Moment bounds for ions of spin 1/2 and 1 joined by two ligands at 105°

The cluster has seven orbitals and 11 electrons, with model parameters in eV:
- ion A: orbital d₁ at ε = 0; U = 3
- ligands L and M: orbitals x and y at ε = −6; U = 3, J = 0.6
- ion B: orbitals d₁ and d₂ at ε = −2; U = 3, J = 0.5
Each atom has Σ εᵢnᵢ + U Σ nᵢ↑nᵢ↓, plus Kanamori's (U − 5J/2)nᵢnⱼ − 2J Sᵢ·Sⱼ + J(c†ᵢ↑c†ᵢ↓cⱼ↓cⱼ↑ + h.c.) for each pair of its orbitals. The hopping −t Σσ (c†ᵢσ cⱼσ + h.c.) has t = 1.19 for A(d₁)–L(x) and A(d₁)–M(x); t = −1.19 for B(d₁)–L(x) and B(d₁)–M(x); t = 0.91 for A(d₁)–L(y), B(d₁)–L(y), A(d₁)–M(y) and B(d₁)–M(y); t = 0.1 for A(d₁)–B(d₁).

E(S) is this finite model's lowest energy with total spin S, measured from −26.5 eV, the rounded minimum without hopping. Do high-degree operators on single atoms or bilinears between atoms give the better lower bound?

Bounds are rounded outwards (lower ones down, upper ones up). Gaps and percentages come from the printed numbers, and those marked ≤ are rounded up.

Writing n(s) for n electrons with spin s, the interacting atoms have these lowest energies at and near their fillings:
- A: 0(0) at 0; 1(1/2) at 0; 2(0) at 3
- L and M: 2(0) at −9.6; 2(1) at −10.8; 3(1/2) at −12; 4(0) at −12
- B: 1(1/2) at −2; 2(0) at −1.5; 2(1) at −2.5; 3(1/2) at 0.5

Without hopping, a lowest state has 1(1/2) on A, 4(0) on L, 4(0) on M and 2(1) on B, at −12 − 12 − 2.5. With it, numerical eigenvectors give E(1/2) ≤ −2.35005 and E(3/2) ≤ −2.14488. For certified lower bounds we minimize ⟨H⟩ over symmetric moments that make ⟨X†Y⟩ positive semidefinite for X and Y in one list for the whole cluster, in a state annihilated by Σnᵢ − 11, by the total Sᶻ − S and S⁺, and by operators that lead to an impossible sector. The list always has 1, c, c† and the bilinears within each atom.

One route adds the bilinears between atoms, which gives the D, Q and G conditions. The other makes each interacting atom's density matrix positive, and adds the spin-½ parts of its cubic operators c†cc and quintic ones c†c†ccc, with adjoints, in which just one orbital, a hopping one, appears an odd number of times. For example, with L's orbitals numbered in order, the commutator of c₁↑ with that atom's energy is −6c₁↑ + 3n₁↓c₁↑ + 1.2n₂↑c₁↑ + 1.8n₂↓c₁↑ − 0.6S⁻₂c₁↓ + 0.6c†₁↓c₂↓c₂↑. Spin dressing adds Sᶻc↑ + S⁻c↓, with an ion's spin and another atom's hopping electron.

constraints | moments for each S | seconds | E(1/2) ≥ | E(3/2) ≥ | gap/|E(1/2)|
atomic density matrices | 179, 179 | 0.2 | −3.306 | −2.1673 | 41%
those + cubic | 433, 433 | 1.1 | −2.653 | −2.14531 | 13%
those + cubic + quintic | 937, 937 | 5.8 | −2.616 | −2.14529 | 11%
DQG | 595, 595 | 2.2 | −2.35051 | −2.14489 | 0.020%
DQG + atomic density matrices | 607, 607 | 4.7 | −2.35051 | −2.14489 | 0.020%
both routes | 1271, 1271 | 21 | −2.35051 | −2.14489 | 0.020%
both + spin dressing | 1621, 1621 | 38 | −2.35051 | −2.14489 | 0.020%

For the doublet, which hopping takes down to −2.35 eV, DQG ends within 0.46 meV, while the atomic route leaves 265.95 meV. The trial states put the quartet 205.17 meV above the doublet, and the table proves at least 205.16 meV. These are some uncertified optimal moments for S = 1/2, each rounded on its own, where a hop is Σσ (c†c + h.c.).

mean of | first row | with cubic | DQG | last row | trial state, symmetrized
electrons in A(d₁) | 1.000 | 1.109 | 1.147 | 1.147 | 1.147
electrons in L(x) | 1.702 | 1.790 | 1.777 | 1.777 | 1.777
electrons in L(y) | 1.890 | 1.916 | 1.883 | 1.883 | 1.882
electrons in B(d₁) | 1.000 | 1.038 | 0.570 | 0.570 | 0.568
electrons in B(d₂) | 1.817 | 1.441 | 1.964 | 1.964 | 1.967
spin squared on A | 0.750 | 0.640 | 0.588 | 0.588 | 0.588
spin squared on B | 0.979 | 1.210 | 0.339 | 0.339 | 0.335
hop A(d₁)–L(x) | 0.915 | 0.690 | 0.558 | 0.558 | 0.558
hop A(d₁)–L(y) | 0.362 | 0.322 | 0.321 | 0.321 | 0.322
hop A(d₁)–B(d₁) | 0.806 | 0.522 | 0.341 | 0.341 | 0.339
hop L(x)–B(d₁) | −0.915 | −0.719 | −0.947 | −0.947 | −0.948
spin product of A and B | −0.380 | −0.402 | 0.006 | 0.006 | 0.008

Scaling every hopping changes the comparison as follows.

S | factor | E(S) ≤ | with cubic | gap | DQG | gap
1/2 | 0.25 | −0.18342 | −0.1875 | 2.2% | −0.18343 | ≤0.01%
1/2 | 0.5 | −0.68609 | −0.7346 | 7.1% | −0.68611 | ≤0.01%
1/2 | 2 | −8.17801 | −8.284 | 1.3% | −8.17812 | ≤0.01%
1/2 | 4 | −20.88212 | −20.9425 | 0.29% | −20.88216 | ≤0.01%
3/2 | 0.25 | −0.18047 | −0.18048 | ≤0.01% | −0.18048 | ≤0.01%
3/2 | 0.5 | −0.66349 | −0.66355 | ≤0.01% | −0.66350 | ≤0.01%
3/2 | 2 | −5.86190 | −5.8630 | 0.019% | −5.86191 | ≤0.01%
3/2 | 4 | −13.96903 | −13.9704 | ≤0.01% | −13.96904 | ≤0.01%